Casimir bounds for Cr₆Fe₆ as a 12-site fragment of the simple cubic lattice

Sites 1, 2, 4, 9, 11, 12 are Cr³⁺ (s = 3/2); sites 3, 5, 6, 7, 8, 10 are Fe³⁺ (s = 5/2). H = Σ J Sᵢ·Sⱼ over 15 bonds (model values, cm⁻¹):
J = 30 on 1–6, 2–3, 2–7, 3–5, 4–5, 4–6, 6–11, 7–9, 7–12, 8–9, 8–10, 10–11
J = 6 on 4–9
J = 4 on 2–4, 9–11
Bound E₀, the lowest of its 1.9×10⁸ energies, by splitting H into solvable pieces.

Bounds, including those in the coupled state's steps, are rounded outwards (lower ones down, upper ones up). Gaps, the slack and its shares come from the printed numbers.

If H is a sum of pieces, E₀ is at least the sum of their lowest eigenvalues. S(A) sums the spins on the sites A, so S(A)² = Σ s(s+1) + 2Σ Sᵢ·Sⱼ. Two such spins of sizes a and b, coupled to c (written a ⊗ b → c), have S(A)·S(B) = [c(c+1) − a(a+1) − b(b+1)]/2. Images are under (1 12)(2 11)(3 10)(4 9)(5 8)(6 7).

Minimizing each bond, E₀ ≥ −10×30×(3/2)×(5/2 + 1) − 2×4×(3/2)×(3/2 + 1) − 2×30×(5/2)×(5/2 + 1) − 6×(3/2)×(3/2 + 1) = −2152.5. That would need S₄·S(2,5,6,9) = −2×3.75 − 2×5.25 = −18, below its minimum −13.5.

A star is a site with some of its neighbours. A linear program shares the couplings among stars:
  4 S₄·S(2,5,6) ≥ −4×(3/2)×(13/2 + 1) = −45; likewise S₉·S(7,8,11)
  3 S₄·S(5,6,9) ≥ −3×(3/2)×(13/2 + 1) = −33.75; likewise S₉·S(4,7,8)
  15 S₆·S(1,4,11) ≥ −15×(5/2)×(9/2 + 1) = −206.25; likewise S₇·S(2,9,12)
  15 S₂·S(3,7) ≥ −15×(3/2)×(5 + 1) = −135; likewise S₁₁·S(6,10)
  15 S₃·S(2,5) ≥ −15×(5/2)×(4 + 1) = −187.5; likewise S₁₀·S(8,11)
  8 S₄·S(5,6) ≥ −8×(3/2)×(5 + 1) = −72; likewise S₉·S(7,8)
  15 S₅·S(3,4) ≥ −15×(5/2)×(4 + 1) = −187.5; likewise S₈·S(9,10)
  15 S₁·S₆ ≥ −15×(3/2)×(5/2 + 1) = −78.75; likewise S₇·S₁₂
Pairs in several pieces get their full J: 2×15 = 30 on 1–6, 2–3, 2–7, 3–5; 15 + 8 + 4 + 3 = 30 on 4–5, 4–6; 2×3 = 6 on 4–9 (and pairs equivalent by symmetry). So E₀ ≥ −2×45 − 2×33.75 − 2×206.25 − 2×135 − 2×187.5 − 2×72 − 2×187.5 − 2×78.75 = −1891.5. Bicliques such as S(2,5)·S(3,4) gain nothing.

Any state's mean energy bounds E₀ from above. A collinear state with 2, 5, 6, 9, 10, 12 down satisfies every bond and gives −2×187.5 − 10×112.5 − 13.5 − 2×9 = −1531.5. In a coupled state Sᵢ acts as gᵢS(A) (projection theorem), with g = 1 at first. Joining A to B adds the energy K times the product S(A)·S(B), where K = Σ J gᵢgⱼ over the bonds between them:
  Align S(1,4,11) to 9/2: g = 1/3.
  Align S(2,5) to 4: g = 3/8 for s = 3/2 and 5/8 for s = 5/2.
  Align S(9,12) to 3: g = 1/2.
  S(2,5) with S₃, 4 ⊗ 5/2 → 3/2: product (3.75 − 20 − 8.75)/2 = −12.5, K = 30×(3/8) + 30×(5/8) = 30, energy −375; g scales by (20 − 12.5)/3.75 = 2 and −1.
  S(2,3,5) with S(9,12), 3/2 ⊗ 3 → 9/2: product (24.75 − 3.75 − 12)/2 = 4.5, K = 0, energy 0; g scales by (3.75 + 4.5)/24.75 = 1/3 and 2/3.
  S(2,3,5,9,12) with S₇, 9/2 ⊗ 5/2 → 2: product (6 − 24.75 − 8.75)/2 = −13.75, K = 30×(1/4) + 2×30×(1/3) = 27.5, energy −378.125; g scales by (24.75 − 13.75)/6 = 11/6 and −5/6.
  S(1,4,11) with S₆, 9/2 ⊗ 5/2 → 2: product (6 − 24.75 − 8.75)/2 = −13.75, K = 3×30×(1/3) = 30, energy −412.5; g scales by (24.75 − 13.75)/6 = 11/6 and −5/6.
  S(1,4,6,11) with S₈, 2 ⊗ 5/2 → 9/2: product (24.75 − 6 − 8.75)/2 = 5, K = 0, energy 0; g scales by (6 + 5)/24.75 = 4/9 and 5/9.
  S(1,4,6,8,11) with S(2,3,5,7,9,12), 9/2 ⊗ 2 → 5/2: product (8.75 − 24.75 − 6)/2 = −11, K = 4×(22/81)×(11/24) + 30×(22/81)×(55/72) + 6×(22/81)×(11/18) + 30×(5/9)×(11/18) + 4×(22/81)×(11/18) > 18.567, energy < −204.2; g scales by (24.75 − 11)/8.75 = 11/7 and −4/7.
  S(1…9,11,12) with S₁₀, 5/2 ⊗ 5/2 → 0: product (0 − 8.75 − 8.75)/2 = −8.75, K = 30×(55/63) + 30×(242/567) = 7370/189, energy −18425/54.
So E₀ ≤ −375 − 378.125 − 412.5 − 204.2 − 18425/54 < −1711.0, with S = 0.

method | certified E₀ | relative gap to −1802.8
15 bonds | ≥ −2152.5 | 19%
+ 42 stars | ≥ −1891.5 | 4.9%
+ 4 bicliques | ≥ −1891.5 | 4.9%
+ mixtures of S(A)², S(B)², S(A)·S(B) on pairs, ≤ 6 connected sites, stars or bicliques (0.5 s) | ≥ −1891.5 | 4.9%
SDP, ⟨O†O⟩ ≥ 0 for O linear in the spins (36 moments, <0.1 s) | ≥ −2296.0 | 27%
SDP, O quadratic (1167 moments, 2 s) | ≥ −1810.2 | 0.41%
collinear | ≤ −1531.5 | 15%
coupled | ≤ −1711.0 | 5.1%
matrix-product state (80 multiplets kept, S = 0, 2 s) | ≤ −1802.8 | 0

Uncertified ⟨Sᵢ·Sⱼ⟩, averaged over images, in the matrix-product state (coupled state in brackets): −4.86 (−4.58) on 1–6, −4.35 (−4.21) on 2–3, −2.02 (−1.60) on 2–4, −4.20 (−4.01) on 2–7, −7.70 (−7.73) on 3–5, −4.32 (−3.01) on 4–5, −4.16 (−4.58) on 4–6, −1.91 (−1.83) on 4–9. The last split's slack, −1802.8 + 1891.5 = 88.7, divides among its pieces by how far their means in that state (from unrounded correlations) exceed their minima:
piece | mean | minimum | share with images
15 S₆·S(1,4,11) | −198.3 | −206.25 | 18%
15 S₅·S(3,4) | −180.3 | −187.5 | 16%
15 S₂·S(3,7) | −128.2 | −135 | 15%
15 S₃·S(2,5) | −180.7 | −187.5 | 15%
15 S₁·S₆ | −72.8 | −78.75 | 13%
8 S₄·S(5,6) | −67.9 | −72 | 9%
4 S₄·S(2,5,6) | −42.0 | −45 | 7%
3 S₄·S(5,6,9) | −31.2 | −33.75 | 6%
Rounding makes the shares total 99%.